Bounds on the lowest ²Σ⁺ and ⁴Σ⁺ levels of Li₂H⁴⁺ (line with spacings R and 3R/2, R = 1 bohr)

Three electrons move in the continuum around fixed nuclei: H, Li(1) and Li(2) lie on a line in that order, with spacings R and 3R/2, where R = 1. In atomic units Ĥ = h₁ + h₂ + h₃ + 1/r₁₂ + 1/r₁₃ + 1/r₂₃, with h = −∇²/2 − 1/r_H − 3/r_Li(1) − 3/r_Li(2). Energies omit the nuclear repulsion, 3/1 + 9/1.5 + 3/2.5 = 10.2. The point group is C∞v, of whose rotations about the z axis only multiples of 45° are used to sort the states. In each of the sectors ²Σ⁺ (totally symmetric) and ⁴Σ⁺, the levels are E₀ ≤ E₁ ≤ …, with each multiplet counted once. Enclose E₀.

Bounds are rounded outwards (lower ones and ρ down, upper ones up). Percentage gaps come from the printed numbers.

The simplest bound unites the centres. With the hydrogen-like g_A = −∇²/2 − 7/r_A, h = (1/7)g_H + (3/7)g_Li(1) + (3/7)g_Li(2), so dropping the repulsion and filling each g's shells gives at least −55.125 for doublets (1s² 2s) and −36.75 for quartets (1s 2s 2p). The states of h below −1.25 are counted by the eigenvalues above 1 of its Birman–Schwinger kernel. Expanding that in 1950 Sturmians, with a bound on the rest, shows that eigenvalue number 28 is at most 0.974, so there are only 27: 9×σ + 5×π + 3×δ + φ. Gaussian orbitals |i⟩ approximate those, and 3×π + 5×σ + δ more allow for correlation. Bounds on their residuals prove h ≥ Σ eᵢ|i⟩⟨i| − 1.25(1 − P), where P projects on all 40. These are the main ones used below, with their radius about the centre of charge, their mean inverse distance from each kind of centre (which shows where they sit) and their e:

orbital | √⟨r²⟩ | ⟨1/r_H⟩ | ⟨1/r_Li(1)⟩ | ⟨1/r_Li(2)⟩ | e
1σ | 0.781 | 0.90 | 2.65 | 0.98 | −7.595
2σ | 1.08 | 0.53 | 1.10 | 2.70 | −6.792
3σ | 1.50 | 1.41 | 1.05 | 0.69 | −3.696
1π | 1.34 | 0.60 | 0.90 | 0.74 | −3.579
4σ | 1.6 | 0.60 | 1.03 | 0.77 | −3.110
5σ | 2.2 | 0.41 | 0.53 | 0.87 | −2.646
1δ | 2.1 | 0.45 | 0.56 | 0.51 | −2.133
6σ | 2.3 | 0.69 | 0.60 | 0.63 | −1.937
1φ | 3.1 | 0.33 | 0.37 | 0.35 | −1.367

Without repulsion a configuration has its bare energy, the sum of its e. Bazley's projection restores part of the repulsion: by Cauchy–Schwarz, 1/r₁₂ is at least the operator that is (Q r₁₂ Q)⁻¹ on a set Q of orbital pairs and 0 elsewhere. One use of it is to split Ĥ into pairs, as half the sum of hᵢ + hⱼ + 2/rᵢⱼ. Each term is then above −13.056 (³Σ⁺) as a triplet and −13.207 (¹Σ⁺) as a singlet. That gives (3/4)(−13.056 − 13.207) ≥ −19.698 for doublets, which have on average 3/2 pairs of each kind, and (3/2)(−13.056) ≥ −19.584 for quartets, whose three pairs are all triplets. With the three projected repulsions kept together, a state with an electron outside P is only known to lie above the other two electrons' bound plus that electron's −1.25. That is a ceiling on the bounds, at −14.018 − 1.25 = −15.268 for doublets and −13.714 − 1.25 = −14.964 for quartets. With all pairs in Q, the sectors with the lowest bounds are:

sector | lowest configuration | bare | configurations | E₀ ≥
²Σ⁺ | (1σ)² 2σ | −7.595 − 7.595 − 6.792 = −21.982 | 2368 | −19.007
²Π | (1σ)² 1π | −7.595 − 7.595 − 3.579 = −18.769 | 3464 | −16.166
²Δ | (1σ)² 1δ | −7.595 − 7.595 − 2.133 = −17.323 | 2650 | ceiling
²Φ | (1σ)² 1φ | −7.595 − 7.595 − 1.367 = −16.557 | 1861 | ceiling
⁴Σ⁺ | 1σ 2σ 3σ | −7.595 − 6.792 − 3.696 = −18.083 | 984 | −16.086
⁴Π | 1σ 2σ 1π | −7.595 − 6.792 − 3.579 = −17.966 | 1632 | −15.897
⁴Δ | 1σ 2σ 1δ | −7.595 − 6.792 − 2.133 = −16.520 | 1220 | ceiling
⁴Φ | 1σ 2σ 1φ | −7.595 − 6.792 − 1.367 = −15.754 | 855 | ceiling

The next bare energies in ²Σ⁺ are 1σ (2σ)² at −21.179, (1σ)² 3σ at −18.886 and (1σ)² 4σ at −18.300. The next bare energies in ⁴Σ⁺ are 1σ 2σ 4σ at −17.497, 1σ 2σ 5σ at −17.033 and 1σ 2σ 6σ at −16.324. With Q limited to pairs of the lowest orbitals (22 s in all), the ceiling and the first two levels' bounds are:

orbitals | ²Σ⁺ ceiling | E₀ ≥ | E₁ ≥ | ⁴Σ⁺ ceiling | E₀ ≥ | E₁ ≥
2 | −15.352 | −19.289 | −18.560 | −15.008 | −17.455 | −16.869
3 | −15.336 | −19.256 | −18.505 | −14.993 | −16.854 | −16.390
5 | −15.331 | −19.249 | −18.504 | −14.993 | −16.854 | −16.390
7 | −15.319 | −19.185 | −18.438 | −14.984 | −16.188 | −15.672
12 | −15.317 | −19.174 | −18.408 | −14.981 | −16.173 | −15.652
18 | −15.311 | −19.159 | −18.400 | −14.980 | −16.156 | −15.634
27 | −15.310 | −19.152 | −18.392 | −14.978 | −16.152 | −15.631
33 | −15.291 | −19.110 | −18.333 | −14.970 | −16.109 | −15.606
40 | −15.268 | −19.007 | −18.220 | −14.964 | −16.086 | −15.570

For a normalized ψ of K symmetrized correlated Gaussians, λ = ⟨Ĥ⟩ is an upper bound and r = (Ĥ − λ)ψ is the residual. If λ < ρ ≤ E₁, then (Ĥ − E₀)(Ĥ − ρ) ≥ 0, which gives Temple's E₀ ≥ λ − ‖r‖²/(ρ − λ). Even with half its kinetic energy, h is certified to stay above −13.2. So with T the electrons' kinetic energy and any s > 0, Ĥ + c ≥ (T + s)/2 for c = 39.6 + s/2. Dividing the product by Ĥ + c discounts the residual's short wavelengths, and gives the weighted bound E₀ ≥ λ − μ(ρ + c)/(ρ − λ) for a certified μ ≥ 2⟨r|(T + s)⁻¹|r⟩. Both norms are rounded up far enough to cover the rounding of λ.

²Σ⁺ has ρ = −18.22, s = 10 and c = 44.6:

K | λ | ‖r‖² | μ | Temple's bound | weighted bound | seconds
4 | −18.506 | 54.1 | 0.460 | −207.7 | −60.936 | 0.2
8 | −18.682 | 43.2 | 0.281 | −112.2 | −34.727 | 0.3
16 | −18.797 | 30.3 | 0.112 | −71.4 | −23.918 | 0.7
32 | −18.841 | 20.8 | 0.0386 | −52.4 | −20.481 | 2.4
64 | −18.856 | 9.69 | 0.0106 | −34.1 | −19.296 | 7.2
128 | −18.8607 | 6.17 | 0.00239 | −28.50 | −18.9592 | 27
256 | −18.8616 | 2.74 | 0.000514 | −23.14 | −18.8828 | 100

In the last row ρ − λ = 0.6416, so the weighted bound subtracts 0.000514·26.38/0.6416 ≤ 0.0212.

⁴Σ⁺ has ρ = −15.57, s = 10 and c = 44.6:

K | λ | ‖r‖² | μ | Temple's bound | weighted bound | seconds
4 | −15.638 | 43.3 | 0.437 | −652.5 | −202.199 | 0.1
8 | −15.870 | 35.4 | 0.248 | −133.9 | −39.869 | 0.3
16 | −15.986 | 23.9 | 0.108 | −73.5 | −23.523 | 0.8
32 | −16.036 | 15.6 | 0.0355 | −49.6 | −18.248 | 2.3
64 | −16.052 | 8.72 | 0.0105 | −34.2 | −16.685 | 7.4
128 | −16.056 | 4.89 | 0.00254 | −26.2 | −16.208 | 26
256 | −16.0572 | 2.35 | 0.000540 | −20.89 | −16.0894 | 98

In the last row ρ − λ = 0.4872, so the weighted bound subtracts 0.000540·29.03/0.4872 ≤ 0.0322.

Here are the lower bounds together. In brackets is each one's gap to the best upper bound, relative to the ionization energy (the ion's ground energy, from a separate trial function, less this level's upper bound: −13.980 + 18.861 = 4.881 for ²Σ⁺) and the mean electron repulsion (1.903 for ⁴Σ⁺).

method | ²Σ⁺ | ⁴Σ⁺
united centres | −55.125 (743%) | −36.75 (1087%)
bare | −21.982 (64%) | −18.083 (106%)
pairs | −19.698 (17%) | −19.584 (185%)
Bazley, 40 orbitals | −19.007 (3.0%) | −16.086 (1.5%)
Temple | −23.14 (88%) | −20.89 (254%)
weighted | −18.8828 (0.43%) | −16.0894 (1.7%)
E₀ ∈ | [−18.8828, −18.8616] | [−16.086, −16.0572]

⁴Σ⁺ − ²Σ⁺ is in [2.7756, 2.8256], and the first row whose bound on ⁴Σ⁺ proves that order is "bare". Adding 10.2 for the centres puts ²Σ⁺ above −8.683, at least 3.039 above separated ground-state Li⁺ + Li²⁺ + H⁺ (at most −(3 − 5/16)² − 9/2 ≤ −11.722, by a screened 1s² trial function). Adding 10.2 for the centres puts ⁴Σ⁺ above −5.886, at least 3.614 above separated ground-state Li²⁺ + Li²⁺ + H (−9/2 − 9/2 − 1/2 = −9.5). The lowest doublet is ²Σ⁺, as the same methods give ²Π ≥ −16.166 and at least −15.268 in every other sector. The lowest quartet is ⁴Σ⁺, as the same methods give ⁴Π ≥ −15.897 and at least −14.964 in every other sector. The last trial functions have these means, which are not bounds (Σ runs over the electrons or their pairs, and equivalent centres are averaged):

state | kinetic energy | r₁₂ | Σ1/rᵢⱼ | Σ1/r_H | Σ1/r_Li(1) | Σ1/r_Li(2)
²Σ⁺ | 11.970 | 1.38 | 2.939 | 2.354 | 5.868 | 4.604
⁴Σ⁺ | 11.345 | 1.89 | 1.903 | 2.843 | 4.636 | 4.185